Raising a lower bound with T1 and T2 operators, a few at a time: one C–H σ bond and one C–O σ bond of dimethoxymethane

Dimethoxymethane (C₃H₈O₂, SMILES COCOC, with its heavy atoms numbered from the left). Bond lengths in Å: O4–C5 1.42; C5–H13 1.09. We keep 4 electrons in 4 localized RHF/6-31G orbitals, and freeze the other 38. Filled in the mean field: 1 = σ(O4–C5), 2 = σ(C5–H13). Empty: 3 = σ*(O4–C5), 4 = σ*(C5–H13).

Let a_p and b_p remove an up and a down electron from orbital p, and E_pq = a_p†a_q + b_p†b_q. Then H = Σ h_pq E_pq + ½ Σ (pq|rs) (E_pq E_rs − δ_qr E_ps) is defined by these rounded integrals, with h_pq = h_qp and (pq|rs) = (qp|rs) = (rs|pq). Any others are set to zero. That can drop small repulsion integrals, apart from their mean field, which we add to h. With that and the rounding, this H is only a model of the active space. Energies are in millihartree.
h11 = −2512, h22 = −2137, h33 = −1503, h44 = −1254, h12 = −126, h13 = 51, h14 = −33, h23 = 74, h24 = −165, h34 = 46
(11|11) = 802, (11|22) = 390, (11|33) = 682, (11|44) = 393, (22|22) = 694, (22|33) = 440, (22|44) = 636, (33|33) = 656, (33|44) = 441, (44|44) = 632
(12|12) = 12, (13|13) = 179, (14|14) = 12, (23|23) = 26, (24|24) = 158, (34|34) = 25
(11|12) = 17, (11|13) = 105, (11|14) = −4, (11|23) = −38, (11|24) = 88, (11|34) = −17, (22|12) = 12, (22|13) = −86, (22|14) = 23, (22|23) = −7, (22|34) = −13, (33|12) = 13, (33|13) = 30, (33|14) = −4, (33|23) = −24, (33|24) = 107, (33|34) = −6, (44|12) = 7, (44|13) = −84, (44|14) = 18, (44|23) = −2, (44|24) = −16, (44|34) = −6
(12|13) = −9, (12|14) = 10, (12|23) = −16, (12|24) = 10, (12|34) = −14, (13|14) = −9, (13|23) = −5, (13|24) = −35, (13|34) = −8, (14|23) = −13, (14|24) = −5, (14|34) = −15, (23|24) = −7, (23|34) = 21, (24|34) = 7

E₀ is the lowest energy of this finite-basis H for N↑ = 2 up and N↓ = 2 down electrons. Write u_p = a_p†a_p and d_p = b_p†b_p for the occupations. ⟨H⟩ is linear in the moments, the expectation values of normal-ordered products, which make up the reduced density matrices (RDMs). As H is real, we can take the state to be real, so that a product and its adjoint have the same moment. We also average every state over exchanging up and down, so that ⟨d1⟩ = ⟨u1⟩ and so on. Minimizing ⟨H⟩ over all values of the moments that meet a chosen set of necessary conditions is a semidefinite program, and gives a lower bound (the variational 2-RDM method, or bootstrap).

The N-representability conditions that we impose are:
- Sum rules: ⟨(N↑ − 2)X⟩ = ⟨(N↓ − 2)X⟩ = 0, where X is 1, a_p†a_q or b_p†b_q.
- The square O†O has ⟨O†O⟩ ≥ 0 for every real combination O of the operators in a chosen basis, so that their moment matrix ⟨A†B⟩ is positive semidefinite. It has a block for each way of changing N↑ and N↓, up to exchanging them: a†a (with b†b and 1), a†b, aa, ba, a†a†, a†b†, a and a†. Complete blocks give the P (pair), Q (hole pair) and G (particle–hole) conditions.

For a cubic operator O, the three-body terms cancel in the anticommutator {O†, O} = O†O + OO†, which we take as its square. So ⟨{O†, O}⟩ ≥ 0 is one more condition on the same moments (Erdahl). Cubic operators in the basis get blocks of their own, with entries ⟨{A†, B}⟩. The blocks are a†aa (with b†ba) and b†aa, which if complete give the T2 condition, and aaa and baa, which give T1. As in the T2′ condition, block a†aa can also take linear operators L′ and L″, through ⟨(O + L′)†(O + L′) + (O + L″)(O + L″)†⟩ ≥ 0.

This H is small enough to diagonalize, so we do that first. To make a trial state, we take the main kets of the exact lowest state, and optimize and round their amplitudes. This trial state, which we don't normalize, gives an upper bound. In its kets, pq creates the singlet pair a_p†b_q† + a_q†b_p†, and pp creates a_p†b_p†.
ψ = 1000|11 22⟩ − 91|11 44⟩ − 87|22 33⟩ − 12|11 33⟩ − 9|12 34⟩ + 8|33 44⟩ − 7|12 33⟩ − 6|12 44⟩ − 6|13 22⟩ + 6|13 24⟩ + 4|11 34⟩ + 4|22 34⟩ − 4|22 44⟩ − 3|11 24⟩ − |23 44⟩ + |24 33⟩
Its energy is U ≈ −6298.294, and its correlation energy, counted from its first ket, is 32. The orbitals hold 1.98, 1.98, 0.02 and 0.02 electrons. By the gap we mean U minus the lower bound, and by a gain or loss a rise or fall of the lower bound. We also use E₀ to judge our progress and decide when to stop.

We start with every linear and quadratic operator in the basis. The bound is then −6299.247.

At each step we look for single operators or small groups that would rule out the current minimizer, and shortlist them, mainly by cheap estimates that use ψ. We try each candidate by solving again, and keep the one that raises the bound most per operator. Those that we show or work through are picked afterwards: the winner, and a sample that favours large gains and violations. Choices are made before rounding, and ties or very near ties are broken arbitrarily. Gains, losses and computed bounds follow from the rounded gaps, so a very small gain or loss shows as zero. Moments, matrix entries, weights and other diagnostics are each rounded from unrounded values, so they can disagree in the last digits, or show as zero when small. Numbers are computed in floating point unless they are called proved. Proved bounds are rounded outwards, and the windows between them come from the printed numbers, as do percentages. By the minimizer we mean the optimal moments, taken near their analytic centre if they aren't unique.

The dual solution is a certificate: it writes ⟨H⟩ as the bound plus nonnegative terms, such as weighted squares. A term's slack is its value in ψ, so the slacks add up to the gap and show where the bound, or ψ, falls short. In a tight certificate, an operator's square can therefore have a large weight only if the operator nearly annihilates ψ. A certificate's split into squares isn't unique, so squares that we quote in different places can come from different splits. If a square averages to −v at the minimizer, forcing it up to zero should raise the bound by about kv²/2, where k is its stiffness. A new operator often gains more than that, since it allows other squares too. One extra solve gives the stiffness of every square: 1/k = gᵀ(∇²Φ)⁻¹g, where g is the gradient of that average with respect to the independent moments, and Φ = −μ Σ log det is the interior-point solver's barrier, summed over the blocks and scalar inequalities, at the central path's point with μ = gap/200.

Step 1. The gap is 0.953. We try 22 candidates, and show 7.
add | lowest eigenvector of the enlarged matrix | eigenvalue −v | eigenvector's square in ψ | k | kv²/2 | gain
a4†a3a2, b2†b1a2, b4†b3a2 | b2†b1a2 − 0.2 b4†b3a2 − 0.2 a4†a3a2 | −0.00079 | 0.00031 | 430000 | 0.13 | 0.184
b3†a3a1, b3†a4a2, b4†a3a2 | 0.9 b3†a3a1 + 0.5 b3†a4a2 + 0.2 b4†a3a2 | −0.00064 | 0.000092 | 3000000 | 0.61 | 0.458
b2a2a1, b3a4a2 | b3a4a2 + 0.015 b2a2a1 | −0.00025 | 0.00014 | 5300000 | 0.17 | 0.148
b1a3a1 | b1a3a1 | −0.000037 | 0.00019 | 4200000 | 0.003 | 0.003
b2a3a1, b1a4a1 | b2a3a1 − 0.2 b1a4a1 | −0.00044 | 0.00016 | 2000000 | 0.19 | 0.180
b3a3a1, b4a4a1, b3a4a2 | 0.9 b3a4a2 + 0.5 b3a3a1 − 0.2 b4a4a1 | −0.00064 | 0.000092 | 3000000 | 0.61 | 0.458
b4a4a1, b3a4a2 | b3a4a2 − 0.2 b4a4a1 | −0.00047 | 0.00011 | 2300000 | 0.25 | 0.258
We keep b3†a3a1, b3†a4a2 and b4†a3a2. Since b4†a3a2 takes an electron from the nearly empty σ*(O4–C5), and its adjoint takes an electron from the nearly empty σ*(C5–H13), both nearly annihilate ψ, and its square averages to only 0.016 there. The new certificate has b4†a3a2 in the square of b3†a3a1 + 0.68 b3†a4a2 + 0.19 b4†a3a2, with weight 701.

Step 2. The gap is 0.495. We try 26 candidates, and show 7.
Terms with most slack, taking at most one from each block: the square of u4 + d4 + 0.99 u2 − 2 + … with weight 232 has 0.12; the square of b3a3 + 0.36 b4a4 − 0.1 b3a1 − 0.1 b1a3 + … with weight 351 has 0.040; the square of a1†b3† − a3†b1† + 0.07 a2†b3† − 0.07 a3†b2† + … with weight 216 has 0.038.
The minimizer has ⟨u3⟩ = 0.0086 (0.0081 in ψ) and ⟨a1†a4†a3a2⟩ = 0.0035 (0.0026 in ψ; coefficient 84 in ⟨H⟩, counting every term with this moment). For A = b4a3a2 and B = b4a4a1,
⟨{A†, A}⟩ = 1 − ⟨u2⟩ − ⟨u3⟩ − ⟨u4⟩ + ⟨u2u3⟩ + ⟨u2d4⟩ + ⟨u3d4⟩ = 0.00037
⟨{A†, B}⟩ = ⟨a1†a4†a3a2⟩ = 0.0035, ⟨{B†, B}⟩ = 1 − ⟨u1⟩ − 2⟨u4⟩ + ⟨u1u4⟩ + ⟨u1d4⟩ + ⟨u4d4⟩ = 0.015
So O = A − 0.2B has ⟨{O†, O}⟩ = −0.00043, against 0.000089 in ψ.
Adding b4a4a1 and b4a3a2 would give the enlarged matrix the lowest eigenvalue −0.00041, whose eigenvector's square has stiffness 510000, which suggests a gain of 0.043. They gain 0.099, though neither helps alone.
Other candidates:
add | eigenvector | −v | in ψ | k | kv²/2 | gain
b2†a2a1 | 0.8 b2†a2a1 − 0.5 b3†a3a1 − 0.3 b3†a4a2 − 0.07 b4†a3a2 | −0.00025 | 0.000031 | 850000 | 0.027 | 0.026
b2†a4a3 | b3†a4a2 + 0.2 b3†a3a1 − 0.03 b2†a4a3 + … | −0.00028 | 0.00023 | 1600000 | 0.063 | 0.125
b3†a4a1, b3†a3a2, b4†a4a2 | 0.9 b3†a3a2 − 0.3 b4†a4a2 − 0.3 b3†a4a2 − 0.2 b3†a4a1 + … | −0.00055 | 0.00014 | 390000 | 0.059 | 0.114
b4†a4a1 | 0.8 b4†a4a1 − 0.4 b3†a3a1 − 0.3 b3†a4a2 − 0.3 b4†a3a2 | −0.00060 | 0.00011 | 380000 | 0.068 | 0.115
b4†a4a3 | 0.8 b3†a3a1 − 0.6 b4†a4a3 + 0.2 b3†a4a2 + 0.1 b4†a3a2 | −0.000079 | 0.000042 | 690000 | 0.002 | 0.005
b2a4a2, b3a4a3 | b2a4a2 + 0.022 b3a4a3 | −0.00030 | 0.00015 | 2300000 | 0.10 | 0.096
We keep b2†a4a3, which takes two electrons from σ*(O4–C5) and σ*(C5–H13) and puts one into σ(C5–H13). To see why b3†a4a2 and b2†a4a3 go together, note that (b3†a4a2)†|11 33⟩ = −(b2†a4a3)†|11 22⟩. These kets have amplitudes −12 and 1000 in ψ, so they cancel in the adjoint of b3†a4a2 − 0.012 b2†a4a3. Its square averages to 0.00010 in ψ, against 0.00024 for b3†a4a2 alone. The new certificate has b2†a4a3 in the square of b3†a3a1 + 0.92 b3†a4a2 + 0.13 b4†a3a2 − 0.015 b2†a4a3, with weight 664, and its cross terms with b2†a4a3 supply 18 of the coefficient 52 of ⟨a2†b2†b3a3⟩ in ⟨H⟩.

Step 3. The gap is 0.370. We try 22 candidates, and show 6.
The minimizer has ⟨u3⟩ = 0.00849 (0.00815 in ψ) and ⟨u4⟩ = 0.00896 (0.00867 in ψ). For A = b4a2a1 and B = b1a3a1,
⟨{A†, A}⟩ = 1 − ⟨u1⟩ − ⟨u2⟩ − ⟨u4⟩ + ⟨u1u2⟩ + ⟨u1d4⟩ + ⟨u2d4⟩ = 0.00001
⟨{A†, B}⟩ = ⟨a1†b3†b2a4⟩ = 0.00020, ⟨{B†, B}⟩ = 1 − 2⟨u1⟩ − ⟨u3⟩ + ⟨u1u3⟩ + ⟨u1d1⟩ + ⟨u1d3⟩ = 0.00001
So O = A − B has ⟨{O†, O}⟩ = −0.00038, against 0.000082 in ψ.
Adding b4a2a1 and b1a3a1 would give eigenvalue −0.00019 and stiffness 1200000, so we expect 0.022. They gain 0.020, though neither helps alone.
Other candidates:
add | eigenvector | −v | in ψ | k | kv²/2 | gain
b1†a4a3 | 0.9 b3†a4a2 − 0.4 b3†a3a1 − 0.06 b4†a3a2 + 0.008 b1†a4a3 + … | −0.000035 | 0.000084 | 5000000 | 0.003 | 0.004
b2†a2a1 | 0.7 b2†a2a1 − 0.6 b3†a3a1 − 0.3 b3†a4a2 − 0.04 b4†a3a2 + … | −0.00030 | 0.000029 | 650000 | 0.029 | 0.029
b4†a3a1 | 0.8 b3†a4a2 + 0.5 b4†a3a1 + 0.2 b3†a3a1 + … | −0.000044 | 0.000077 | 3800000 | 0.004 | 0.005
b4†a4a1 | 0.8 b4†a4a1 − 0.4 b3†a3a1 − 0.2 b4†a3a2 − 0.2 b3†a4a2 + … | −0.00048 | 0.00011 | 320000 | 0.037 | 0.053
b2a4a2, b3a4a3 | b2a4a2 + 0.015 b3a4a3 | −0.00022 | 0.000055 | 2400000 | 0.058 | 0.036
We keep b4†a4a1, which takes two electrons from σ(O4–C5) and σ*(C5–H13) and puts one into σ*(C5–H13).

Step 4. The gap is 0.317. We try 23 candidates, and show 9.
Terms with most slack: the square of a1†a3 + b1†b3 − 0.82 u4 + 1.65 + … with weight 218 has 0.09; the square of b4†a4a1 + 0.81 b3†a4a2 + 0.4 b3†a3a1 − 0.14 b4†a3a2 + … with weight 142 has 0.025.
(a) For A = b4a2a1 and B = b1a3a1,
⟨{A†, A}⟩ = 1 − ⟨u1⟩ − ⟨u2⟩ − ⟨u4⟩ + ⟨u1u2⟩ + ⟨u1d4⟩ + ⟨u2d4⟩ = 0.00001
⟨{A†, B}⟩ = ⟨a1†b3†b2a4⟩ = 0.00026, ⟨{B†, B}⟩ = 1 − 2⟨u1⟩ − ⟨u3⟩ + ⟨u1u3⟩ + ⟨u1d1⟩ + ⟨u1d3⟩ = 0.00008
So O = A − 0.9B has ⟨{O†, O}⟩ = −0.00039, against 0.000064 in ψ.
Adding b4a2a1 and b1a3a1 would give eigenvalue −0.00022 and stiffness 3100000, so we expect 0.075. They gain 0.060, though neither helps alone.
(b) The minimizer has ⟨u4⟩ = 0.00892 (0.00867 in ψ) and ⟨u3⟩ = 0.00847 (0.00815 in ψ). For A = b1a4a3, B = b4a4a2 and C = b1a4a1,
⟨{A†, A}⟩ = 1 − ⟨u1⟩ − ⟨u3⟩ − ⟨u4⟩ + ⟨u1d3⟩ + ⟨u1d4⟩ + ⟨u3u4⟩ = 0.00003
⟨{A†, B}⟩ = ⟨a1†b3†b2a4⟩ = 0.00026, ⟨{B†, B}⟩ = 1 − ⟨u2⟩ − 2⟨u4⟩ + ⟨u2u4⟩ + ⟨u2d4⟩ + ⟨u4d4⟩ = 0.00018
⟨{A†, C}⟩ = −⟨a1†a3⟩ + ⟨d1a1†a3⟩ + ⟨u4a1†a3⟩ = −0.0007, ⟨{B†, C}⟩ = ⟨a1†b1†b4a2⟩ = −0.0001, ⟨{C†, C}⟩ = 1 − 2⟨u1⟩ − ⟨u4⟩ + ⟨u1u4⟩ + ⟨u1d1⟩ + ⟨u1d4⟩ = 0.02
So O = A − 0.7B + 0.04C has ⟨{O†, O}⟩ = −0.00026, against 0.000076 in ψ.
Adding b1a4a1, b4a4a2 and b1a4a3 would give eigenvalue −0.00018 and stiffness 3700000, so we expect 0.060. They gain 0.053, though none of them helps alone.
(c) For A = b2†a2a1 and B = b3†a4a2,
⟨{A†, A}⟩ = ⟨u2⟩ + ⟨u1u2⟩ − ⟨u1d2⟩ − ⟨u2d2⟩ = 0.00002
⟨{A†, B}⟩ = ⟨a1†b3†b2a4⟩ = 0.00026, ⟨{B†, B}⟩ = ⟨u3⟩ + ⟨u2u4⟩ − ⟨u2d3⟩ − ⟨u3d4⟩ = 0.00018
So O = A − 0.7B has ⟨{O†, O}⟩ = −0.00026, against 0.000067 in ψ.
Adding b2†a2a1 would give eigenvalue −0.00027 and stiffness 1300000, so we expect 0.047. It gains 0.065.
Gains from other candidates: b2†a3a1 → 0.003; b2†a4a1 → 0.007; b2†a4a2 → 0.002; b3†a4a3 → 0.001; b3a3a1 and b2a4a3 → 0.039; b4a4a2 and b1a4a3 → 0.042.
We keep b2†a2a1, which takes two electrons from σ(O4–C5) and σ(C5–H13) and puts one into σ(C5–H13). The new certificate has b2†a2a1 in the square of b3†a4a2 − 0.79 b2†a2a1 − 0.61 b4†a4a1 + 0.1 b4†a3a2 + …, with weight 342, and its cross terms with b2†a2a1 supply −55 of the coefficient −140 of ⟨a1†b4†b2a3⟩ in ⟨H⟩.

Step 5. The gap is 0.252. We try 23 candidates, and show 10.
(a) The minimizer has ⟨u4⟩ = 0.00890 (0.00867 in ψ). For A = b2a4a2 and B = b3a4a3,
⟨{A†, A}⟩ = 1 − 2⟨u2⟩ − ⟨u4⟩ + ⟨u2u4⟩ + ⟨u2d2⟩ + ⟨u2d4⟩ = 0.00004
⟨{A†, B}⟩ = ⟨a2†b2†b3a3⟩ = −0.0105, ⟨{B†, B}⟩ = 1 − 2⟨u3⟩ − ⟨u4⟩ + ⟨u3u4⟩ + ⟨u3d3⟩ + ⟨u3d4⟩ = 0.98
So O = A + 0.01B has ⟨{O†, O}⟩ = −0.000072, against 0.000051 in ψ.
Adding b2a4a2 and b3a4a3 would give eigenvalue −0.000077 and stiffness 9100000, so we expect 0.027. They gain 0.021, though neither helps alone.
(b) The minimizer has ⟨a1†b4†b3a2⟩ = 0.0023 (0.0015 in ψ; coefficient −56 in ⟨H⟩). For A = b4†a4a2, B = b3†a4a1, C = b3†a3a2 and D = b4†a3a1,
⟨{A†, A}⟩ = ⟨u4⟩ + ⟨u2u4⟩ − ⟨u2d4⟩ − ⟨u4d4⟩ = 0.000267
⟨{A†, B}⟩ = −⟨a1†b4†b3a2⟩ = −0.00233, ⟨{B†, B}⟩ = ⟨u3⟩ + ⟨u1u4⟩ − ⟨u1d3⟩ − ⟨u3d4⟩ = 0.0158
⟨{A†, C}⟩ = −⟨a3†b4†b3a4⟩ = −0.00046, ⟨{B†, C}⟩ = ⟨a1†a4†a3a2⟩ = 0.0032, ⟨{C†, C}⟩ = ⟨u3⟩ + ⟨u2u3⟩ − ⟨u2d3⟩ − ⟨u3d3⟩ = 0.0007
⟨{A†, D}⟩ = ⟨a1†a3†a4a2⟩ = 0.00012, ⟨{B†, D}⟩ = −⟨a3†b3†b4a4⟩ = −0.0010, ⟨{C†, D}⟩ = −⟨a1†b3†b4a2⟩ = −0.0002, ⟨{D†, D}⟩ = ⟨u4⟩ + ⟨u1u3⟩ − ⟨u1d4⟩ − ⟨u3d4⟩ = 0.0002
So O = A + 0.2B − 0.1C + 0.1D has ⟨{O†, O}⟩ = −0.000072, against 0.00013 in ψ.
Adding b3†a4a1, b3†a3a2, b4†a3a1 and b4†a4a2 would give eigenvalue −0.00019 and stiffness 2600000, so we expect 0.047. They gain 0.090.
(c) The minimizer has ⟨a1†b4†b3a2⟩ = 0.0023 (0.0015 in ψ; coefficient −56 in ⟨H⟩). For A = b4†a4a2 and B = b3†a4a1,
⟨{A†, A}⟩ = ⟨u4⟩ + ⟨u2u4⟩ − ⟨u2d4⟩ − ⟨u4d4⟩ = 0.00027
⟨{A†, B}⟩ = −⟨a1†b4†b3a2⟩ = −0.00233, ⟨{B†, B}⟩ = ⟨u3⟩ + ⟨u1u4⟩ − ⟨u1d3⟩ − ⟨u3d4⟩ = 0.0158
So O = A + 0.15B has ⟨{O†, O}⟩ = −0.000074, against 0.000086 in ψ.
Adding b3†a4a1 and b4†a4a2 would give eigenvalue −0.00012 and stiffness 3300000, so we expect 0.024. They gain 0.024, and separately they gain 0.000 and 0.000.
Gains from other candidates: b1†a2a1 and b4†a4a2 → 0.013; b1†a3a1 → 0.003; b1†a3a2 → 0.010; b1†a4a3 → 0.018; b1†a4a3, b2†a4a1 and b3†a3a2 → 0.048; b1†a4a3 and b3†a3a2 → 0.029; b4†a3a1 → 0.014.
We keep b3†a4a1, b3†a3a2, b4†a3a1 and b4†a4a2. Since b3†a4a1 takes an electron from the nearly empty σ*(C5–H13), and its adjoint puts an electron into the nearly full σ(O4–C5), both nearly annihilate ψ, and its square averages to only 0.016 there. The new certificate has b3†a4a1 in the square of b4†a4a2 + 0.72 b3†a4a2 + 0.7 b3†a3a1 + 0.22 b3†a4a1 + …, with weight 468.

Step 6. The gap is 0.162. We try 22 candidates, and show 11.
Slack in each block or other part of the certificate, leaving out any that rounds to zero: a†a 0.109, a†b 0.007, aa 0.002, ba 0.008, a†a† 0.003, a†b† 0.013, b†aa 0.020.
Terms with most slack: the square of a1†a3 + b1†b3 + 0.79 a2†a4 + 1.12 + … with weight 257 has 0.062.
(a) The minimizer has ⟨u3d4⟩ = 0.00074 (0.00040 in ψ) and ⟨u3d3⟩ = 0.00796 (0.00774 in ψ). For A = b3†a4a3, B = b4†a4a2 and C = b3†a4a1,
⟨{A†, A}⟩ = ⟨u3⟩ + ⟨u3u4⟩ − ⟨u3d3⟩ − ⟨u3d4⟩ = 0.000064
⟨{A†, B}⟩ = −⟨a2†b3†b4a3⟩ = 0.000139, ⟨{B†, B}⟩ = ⟨u4⟩ + ⟨u2u4⟩ − ⟨u2d4⟩ − ⟨u4d4⟩ = 0.000222
⟨{A†, C}⟩ = ⟨u4a1†a3⟩ − ⟨d3a1†a3⟩ = −0.00063, ⟨{B†, C}⟩ = −⟨a1†b4†b3a2⟩ = −0.00170, ⟨{C†, C}⟩ = ⟨u3⟩ + ⟨u1u4⟩ − ⟨u1d3⟩ − ⟨u3d4⟩ = 0.015
So O = A − B − 0.07C has ⟨{O†, O}⟩ = −0.000068, against 0.00012 in ψ.
Adding b3†a4a3 would give eigenvalue −0.000068 and stiffness 1100000, so we expect 0.003. It gains 0.004.
(b) The minimizer has ⟨u3d3⟩ = 0.00796 (0.00774 in ψ) and ⟨a1†a4†a3a2⟩ = 0.0029 (0.0026 in ψ; coefficient 84 in ⟨H⟩). For A = b3†a3a2, B = b2†a4a2, C = b4†a3a1 and D = b3†a4a1,
⟨{A†, A}⟩ = ⟨u3⟩ + ⟨u2u3⟩ − ⟨u2d3⟩ − ⟨u3d3⟩ = 0.000607
⟨{A†, B}⟩ = −⟨a2†b3†b4a3⟩ = 0.000139, ⟨{B†, B}⟩ = ⟨u2⟩ + ⟨u2u4⟩ − ⟨u2d2⟩ − ⟨u2d4⟩ = 0.00031
⟨{A†, C}⟩ = −⟨a1†b3†b4a2⟩ = −0.000207, ⟨{B†, C}⟩ = 0, ⟨{C†, C}⟩ = ⟨u4⟩ + ⟨u1u3⟩ − ⟨u1d4⟩ − ⟨u3d4⟩ = 0.00026
⟨{A†, D}⟩ = ⟨a1†a4†a3a2⟩ = 0.00292, ⟨{B†, D}⟩ = −⟨a1†b2†b3a2⟩ = −0.00015, ⟨{C†, D}⟩ = −⟨a3†b3†b4a4⟩ = −0.00146, ⟨{D†, D}⟩ = ⟨u3⟩ + ⟨u1u4⟩ − ⟨u1d3⟩ − ⟨u3d4⟩ = 0.0155
So O = A − 0.5B − 0.4C − 0.23D has ⟨{O†, O}⟩ = −0.000074, against 0.000068 in ψ.
Adding b2†a4a2 would give eigenvalue −0.00012 and stiffness 930000, so we expect 0.007. It gains 0.024.
Gains from other candidates: b1†a2a1 and b1†a4a2 → 0.031; b1†a2a1, b1†a4a2 and b2†a4a1 → 0.047; b1†a4a1 → 0.003; b1†a4a3 → 0.008; b2†a3a1 → 0.024; b2†a4a1 → 0.009; b3†a2a1 → 0.010; b4†a4a3 → 0.013; b3a4a1 and b1a4a3 → 0.004.
We keep b2†a4a2, which takes two electrons from σ(C5–H13) and σ*(C5–H13) and puts one into σ(C5–H13).

Step 7. The gap is 0.138. We try 22 candidates, and show 8.
(a) For A = b1†a2a1 and B = b3†a3a2,
⟨{A†, A}⟩ = ⟨u1⟩ + ⟨u1u2⟩ − ⟨u1d1⟩ − ⟨u1d2⟩ = 0.000041
⟨{A†, B}⟩ = ⟨a1†b3†b1a3⟩ = 0.000231, ⟨{B†, B}⟩ = ⟨u3⟩ + ⟨u2u3⟩ − ⟨u2d3⟩ − ⟨u3d3⟩ = 0.00061
So O = A − 0.4B has ⟨{O†, O}⟩ = −0.000046, against 0.000018 in ψ.
Adding b1†a2a1 would give eigenvalue −0.000053 and stiffness 3900000, so we expect 0.005. It gains 0.018.
(b) The minimizer has ⟨u3⟩ = 0.00838 (0.00815 in ψ). For A = b1a4a3 and B = b3a4a1,
⟨{A†, A}⟩ = 1 − ⟨u1⟩ − ⟨u3⟩ − ⟨u4⟩ + ⟨u1d3⟩ + ⟨u1d4⟩ + ⟨u3u4⟩ = 0.000041
⟨{A†, B}⟩ = ⟨a1†b3†b1a3⟩ = 0.000231, ⟨{B†, B}⟩ = 1 − ⟨u1⟩ − ⟨u3⟩ − ⟨u4⟩ + ⟨u1u4⟩ + ⟨u1d3⟩ + ⟨u3d4⟩ = 0.00061
So O = A − 0.4B has ⟨{O†, O}⟩ = −0.000046, against 0.000018 in ψ.
Adding b3a4a1 and b1a4a3 would give eigenvalue −0.000041 and stiffness 9600000, so we expect 0.008. They gain 0.009, though neither helps alone.
(c) The minimizer has ⟨u3d4⟩ = 0.00066 (0.00040 in ψ). For A = b4†a4a3, B = b3†a3a1, C = b3†a4a2 and D = b4†a3a2,
⟨{A†, A}⟩ = ⟨u4⟩ + ⟨u3u4⟩ − ⟨u3d4⟩ − ⟨u4d4⟩ = 0.00005
⟨{A†, B}⟩ = ⟨a1†b4†b3a4⟩ = 0.000030, ⟨{B†, B}⟩ = ⟨u3⟩ + ⟨u1u3⟩ − ⟨u1d3⟩ − ⟨u3d3⟩ = 0.00024
⟨{A†, C}⟩ = −⟨a2†b4†b3a3⟩ = 0.00004, ⟨{B†, C}⟩ = ⟨a1†a3†a4a2⟩ = 0.00010, ⟨{C†, C}⟩ = ⟨u3⟩ + ⟨u2u4⟩ − ⟨u2d3⟩ − ⟨u3d4⟩ = 0.00023
⟨{A†, D}⟩ = −⟨u3a2†a4⟩ + ⟨d4a2†a4⟩ = 0.00053, ⟨{B†, D}⟩ = −⟨a1†b4†b3a2⟩ = −0.00164, ⟨{C†, D}⟩ = −⟨a3†b3†b4a4⟩ = −0.00144, ⟨{D†, D}⟩ = ⟨u4⟩ + ⟨u2u3⟩ − ⟨u2d4⟩ − ⟨u3d4⟩ = 0.0156
So O = A − 0.8B − 0.7C − 0.2D has ⟨{O†, O}⟩ = −0.00019, against 0.00010 in ψ.
Adding b4†a4a3 would give eigenvalue −0.00015 and stiffness 1000000, so we expect 0.011. It gains 0.019.
Gains from other candidates: b1†a4a1 → 0.004; b1†a4a3 → 0.012; b2†a3a1 → 0.016; b2†a3a2 → 0.018; b3a3a2 and b1a4a3 → 0.002.
We keep b4†a4a3, which takes two electrons from σ*(O4–C5) and σ*(C5–H13) and puts one into σ*(C5–H13). The new certificate has b4†a4a3 in the square of b2†a2a1 − 0.65 b4†a4a3 − 0.31 b4†a4a1 + 0.19 b4†a3a2 + …, with weight 255, and its cross terms with b4†a4a3 supply 63 of the coefficient 344 of ⟨u3a2†a4⟩ in ⟨H⟩.

Step 8. The gap is 0.119. We try 22 candidates.
As a check, we then solve for each operator not yet in block b†aa, with these gains: b1†a2a1 → 0.014; b1†a3a1 → 0.013; b1†a4a1 → 0.002; b1†a3a2 → 0.010; b1†a4a2 → 0.025; b1†a4a3 → 0.016; b2†a3a1 → 0.014; b2†a4a1 → 0.015; b2†a3a2 → 0.013; b3†a2a1 → 0.016; b3†a4a3 → 0.001; b4†a2a1 → 0.010.
The best of these is also the best of our candidates. We keep b1†a4a2, which takes two electrons from σ(C5–H13) and σ*(C5–H13) and puts one into σ(O4–C5).

Step 9. The gap is 0.094. We try 22 candidates, and show 10.
Terms with most slack: the square of a1†a3 + b1†b3 − 0.28 a2†a4 − 0.28 b2†b4 + … with weight 470 has 0.026; the square of b4†a3a1 − 0.72 b4†a4a2 + 0.64 b3†a3a2 + 0.52 b4†a4a1 + … with weight 442 has 0.017.
add | eigenvector | −v | in ψ | k | kv²/2 | gain
b1†a2a1 | 0.7 b1†a2a1 − 0.5 b3†a3a2 − 0.4 b4†a4a3 − 0.3 b1†a4a2 + … | −0.000032 | 0.0000028 | 2800000 | 0.001 | 0.009
b1†a3a1 | 0.6 b3†a3a2 + 0.4 b1†a3a1 + 0.4 b4†a4a3 + 0.3 b2†a2a1 + … | −0.000060 | 0.0000032 | 1500000 | 0.003 | 0.010
b1†a4a1 | 0.5 b3†a4a2 + 0.5 b1†a4a1 + 0.4 b3†a3a2 + 0.4 b2†a4a2 + … | −0.000040 | 0.000010 | 1100000 | 0.001 | 0.003
b1†a3a2 | 0.8 b3†a3a2 + 0.5 b4†a4a2 − 0.2 b1†a4a2 + 0.06 b1†a3a2 + … | −0.000023 | 0.000011 | 14000000 | 0.004 | 0.009
b1†a4a3 | 0.9 b3†a4a2 + 0.2 b4†a4a3 + 0.2 b3†a3a2 + 0.016 b1†a4a3 + … | −0.000026 | 0.0000080 | 11000000 | 0.004 | 0.008
b2†a4a1 | 0.6 b4†a4a3 + 0.5 b4†a4a2 − 0.4 b4†a4a1 − 0.09 b2†a4a1 + … | −0.000042 | 0.0000060 | 8000000 | 0.007 | 0.015
b2†a3a2 | 0.4 b3†a3a2 − 0.4 b3†a3a1 + 0.4 b2†a2a1 − 0.3 b2†a3a2 + … | −0.000049 | 0.0000033 | 4800000 | 0.006 | 0.011
b3†a2a1 | 0.9 b3†a3a2 + 0.2 b4†a4a2 + 0.2 b1†a4a2 − 0.008 b3†a2a1 + … | −0.000036 | 0.0000039 | 20000000 | 0.013 | 0.018
b4†a2a1 | 0.5 b4†a4a1 − 0.4 b4†a4a3 − 0.4 b4†a4a2 + 0.008 b4†a2a1 + … | −0.000042 | 0.000010 | 12000000 | 0.011 | 0.015
b4a3a1, b3a4a1, b1a4a2 | 0.8 b4a3a1 − 0.5 b3a4a1 + 0.2 b1a4a2 | −0.000011 | 0.000016 | 18000000 | 0.001 | 0.001
We keep b3†a2a1, which takes two electrons from σ(O4–C5) and σ(C5–H13) and puts one into σ*(O4–C5).

With 14 operators added, the bound is −6298.370 and the gap is 0.076. We stop here, because little is left to gain in this way.

To judge what completing one block would gain, we can add up kv²/2 over the negative eigenvectors that it would have at the last minimizer:
block | lowest eigenvalue | Σ kv²/2 | gain
a†aa | −0.00029 | 0.12 | 0.057
b†aa | −0.00013 | 0.023 | 0.040
aaa | 0 | 0 | 0.000
baa | −0.00013 | 0.023 | 0.040
Completing every cubic block would leave a gap of 0.019.

To see which of the first 8 choices still matter, we take each out of the final basis in turn:
operators | gain when added | loss if removed now
b3†a3a1, b3†a4a2, b4†a3a2 | 0.458 | 0.123
b2†a4a3 | 0.125 | 0.118
b4†a4a1 | 0.053 | 0.015
b2†a2a1 | 0.065 | 0.035
b3†a4a1, b3†a3a2, b4†a3a1, b4†a4a2 | 0.090 | 0.140
b2†a4a2 | 0.024 | 0.032
b4†a4a3 | 0.019 | 0.030
b1†a4a2 | 0.025 | 0.027

A cheaper search takes the candidate with the highest score per operator at each step, without trying the others. Let −v be the lowest eigenvalue that the candidate's block would have at the minimizer, and s the average in ψ of that eigenvector's square. From the same start, each score picks up to 13 operators, and stops sooner if it finds no candidate that fits. These are its picks, and the gap after each:
By the violation v: b3†a3a1, b4†a4a1 and b4†a3a2 → 0.621; b3†a4a2 → 0.380; b2†a2a1 → 0.310; b2†a4a3 → 0.252; b1†a4a3 → 0.234; b3†a4a1 → 0.193; b4†a4a3 → 0.176; b1†a3a1 → 0.162; b4†a3a1 → 0.145; b1†a2a1 → 0.127; b3†a2a1 → 0.092.
By the relative violation v/(v + s): b3†a3a1 and b4†a4a1 → 0.919; b4†a3a2 → 0.621; b3†a4a2 → 0.380; b2†a2a1 → 0.310; b2†a4a3 → 0.252; b4†a4a3 → 0.248; b1†a3a1 → 0.236; b1†a2a1 → 0.228; b4†a3a1 → 0.190; b4†a4a2 → 0.155; b3†a3a2 → 0.134; b1†a4a3 → 0.110.
By their product v²/(v + s): b3†a3a1, b4†a4a1 and b4†a3a2 → 0.621; b3†a4a2 → 0.380; b2†a2a1 → 0.310; b2†a4a3 → 0.252; b4†a4a3 → 0.248; b1†a3a1 → 0.236; b1†a3a2, b2†a4a1, b2†a3a2 and b3†a2a1 → 0.156; b3†a4a3 → 0.149.
By the estimate kv²/2, capped at gap × v/(v + s): b3†a3a1, b3†a4a2 and b4†a3a2 → 0.495; b4†a4a1 → 0.380; b2†a2a1 → 0.310; b2†a4a3 → 0.252; b1†a4a3 → 0.234; b3†a4a1 → 0.193; b1†a2a1 → 0.174; b3†a2a1 → 0.157; b2†a4a1 → 0.143; b1†a3a1 → 0.096; b3†a3a2 → 0.079.
The search above left 0.094 after 13 operators.

The sum-of-squares certificate for the conditions that we chose, rounded to rational numbers and verified in exact arithmetic, proves E₀ ≥ −6298.371. These are some of its main squares:
weight | operator | slack
874 | b4a4 + 0.1 b3a3 + 0.09 b2a2 + … | 0.003
557 | b1†b3 + 0.33 a1†a3 − 0.19 b2†b4 + 0.13 + … | 0.014
495 | a1†a3 − 0.17 a2†a4 − 0.11 d2 − 0.11 d4 + … | 0.009
1153 | b4†a4a2 + 0.2 b2†a4a2 − 0.16 b4†a3a1 − 0.09 b2†a2a1 + … | 0.011
774 | b3†a4a2 + 0.66 b4†a3a1 − 0.43 b4†a4a1 + 0.31 b1†a4a2 + … | 0.007
761 | b3†a3a2 + 0.46 b4†a3a1 − 0.22 b3†a3a1 − 0.14 b3†a4a1 + … | 0.003
Note that b4a4|11 44⟩ = b2a2|11 22⟩. These kets have amplitudes −91 and 1000 in ψ, so they cancel in b4a4 + 0.091 b2a2. Its square averages to 0.000089 in ψ, against 0.0083 for b4a4 alone.

With the trial state, we have proved −6298.371 ≤ E₀ ≤ −6298.294, a window of 0.077, or 0.24% of ψ's correlation energy. Our earlier diagonalization gave E₀ ≈ −6298.313, so the lower bound is off by 0.058 and the upper by 0.019.